Relaxation rate of a birth–death process with cooperatively repressed production

A count n = 0, 1, 2, … rises by one at rate b(n) = n + 100/(n² + 16) (division + cooperatively repressed production) and falls by one at rate d(n) = 3n (decay). Bound the generator's gap Δ, with no cut-off on n.

Bounds are rounded outwards (lower ones down, upper ones up), and the constant B in Hardy's inequality is rounded up. Percentages come from the printed bounds.

For any observable f, the differences f(n+1) − f(n) decay under a tridiagonal matrix whose row n is −d(n), a(n) = b(n) + d(n+1), −b(n+1). Constants drop out, so its lowest level is Δ. A positive trial vector with successive ratios v(n) gives Chen's Barta-type bound Δ ≥ inf κ(n), κ = a(n) − d(n)/v(n−1) − b(n+1)v(n).
With v = 1, κ = (2n⁴ + 4n³ + 66n² + 264n + 644)/[(n² + 2n + 17)(n² + 16)], and runs 161/68, 49/17, 3, 2.875, 2.69, 2.52, …. Its infimum is the limit n → ∞, so Δ ≥ 2.
With v = 51/50, κ = (33n⁵ + 1749n⁴ + 4455n³ + 54895n² + 232832n + 515576)/[850(n² + 2n + 17)(n² + 16)], and runs 2.23, 2.80, 2.98, 2.91, 2.77, 2.65, …. Its least value is at n = 0, so Δ ≥ 2.23.

From π(n+1)/π(n) = b(n)/d(n+1), the equilibrium π runs 0.1079, 0.2248, 0.2579, 0.2006, 0.1170, 0.0556, 0.0230, 0.0087, 0.0031, …, with median 2. Hardy's inequality gives Δ ≥ 1/(4B), where B is the largest product of a tail's probability and the resistance Σ1/(πb) between it and the median. From the unrounded π, the largest on each side are 0.1079 × 2.129 for n ≤ 0 and 0.2089 × 1.266 for n ≥ 4. So Δ ≥ 1/(4 × 0.265) ≥ 0.943.

To force κ ≥ x, take p(n) = b(n+1)v(n) from the pivots p(n) = a(n) − x − b(n)d(n)/p(n−1):
n | b | d | a | p at x = 2.78, rounded down | at 2.79, up
0 | 6.25 | 0 | 9.25 | 6.47 | 6.46
1 | 117/17 | 3 | 219/17 | 6.91 | 6.9
2 | 7 | 6 | 16 | 7.14 | 7.13
3 | 7 | 9 | 19 | 7.39 | 7.38
4 | 7.125 | 12 | 22.125 | 7.77 | 7.75
5 | 305/41 | 15 | 1043/41 | 8.29 | 8.26
6 | 103/13 | 18 | 376/13 | 8.93 | 8.87
7 | 111/13 | 21 | 423/13 | 9.67 | 9.54
8 | 9.25 | 24 | 36.25 | 10.5 | 10.2
9 | 973/97 | 27 | 3883/97 | 11.4 | 10.7
10 | 315/29 | 30 | 1272/29 | 12.4 | 10.7
11 | 1607/137 | 33 | 6539/137 | 13.7 | 8.77
12 | 12.625 | 36 | 51.625 | 15.6 | −2.98
13 | 501/37 | 39 | 2055/37 | 18.9 | –
14 | 767/53 | 42 | 3152/53 | – | –
As p(13) ≥ (5/4)b(14), continue with v = 5/4. Then κ(14 + j) − 2.78 ≥ (35j⁵ + 2417j⁴ + 67701j³ + 956671j² + 6811016j + 19532604)/[100(j² + 28j + 212)(j² + 30j + 241)] ≥ 0, so Δ ≥ 2.78. The pivot −2.98 shows that a finite block has a level at or below 2.79, so Δ ≤ 2.79.

The same two tests, with x optimized:
pivots kept | tail v | Δ ≥ | Δ ≤ | width over the best upper bound | seconds
2 | 21/20 | 2.48 | 6.18 | 133% | 0.1
5 | 21/20 | 2.7771 | 3.36 | 21% | 0.1
7 | 21/20 | 2.7823 | 2.94 | 5.7% | 0.1
10 | 21/20 | 2.78380 | 2.800 | 0.58% | 0.1
12 | 21/20 | 2.78408 | 2.7869 | 0.10% | 0.1
15 | 21/20 | 2.78415 | 2.78434 | 0.0068% | 0.1
17 | 21/20 | 2.78416 | 2.78420 | 0.0014% | 0.1

So 2.78416 ≤ Δ ≤ 2.78420, a width of 0.0014% of the upper bound. Hardy reaches 34% of that bound, and v = 51/50 reaches 80%. The test function n has ⟨b⟩/Var n ≈ 6.98/2.50, about 1.00 times that bound (uncertified).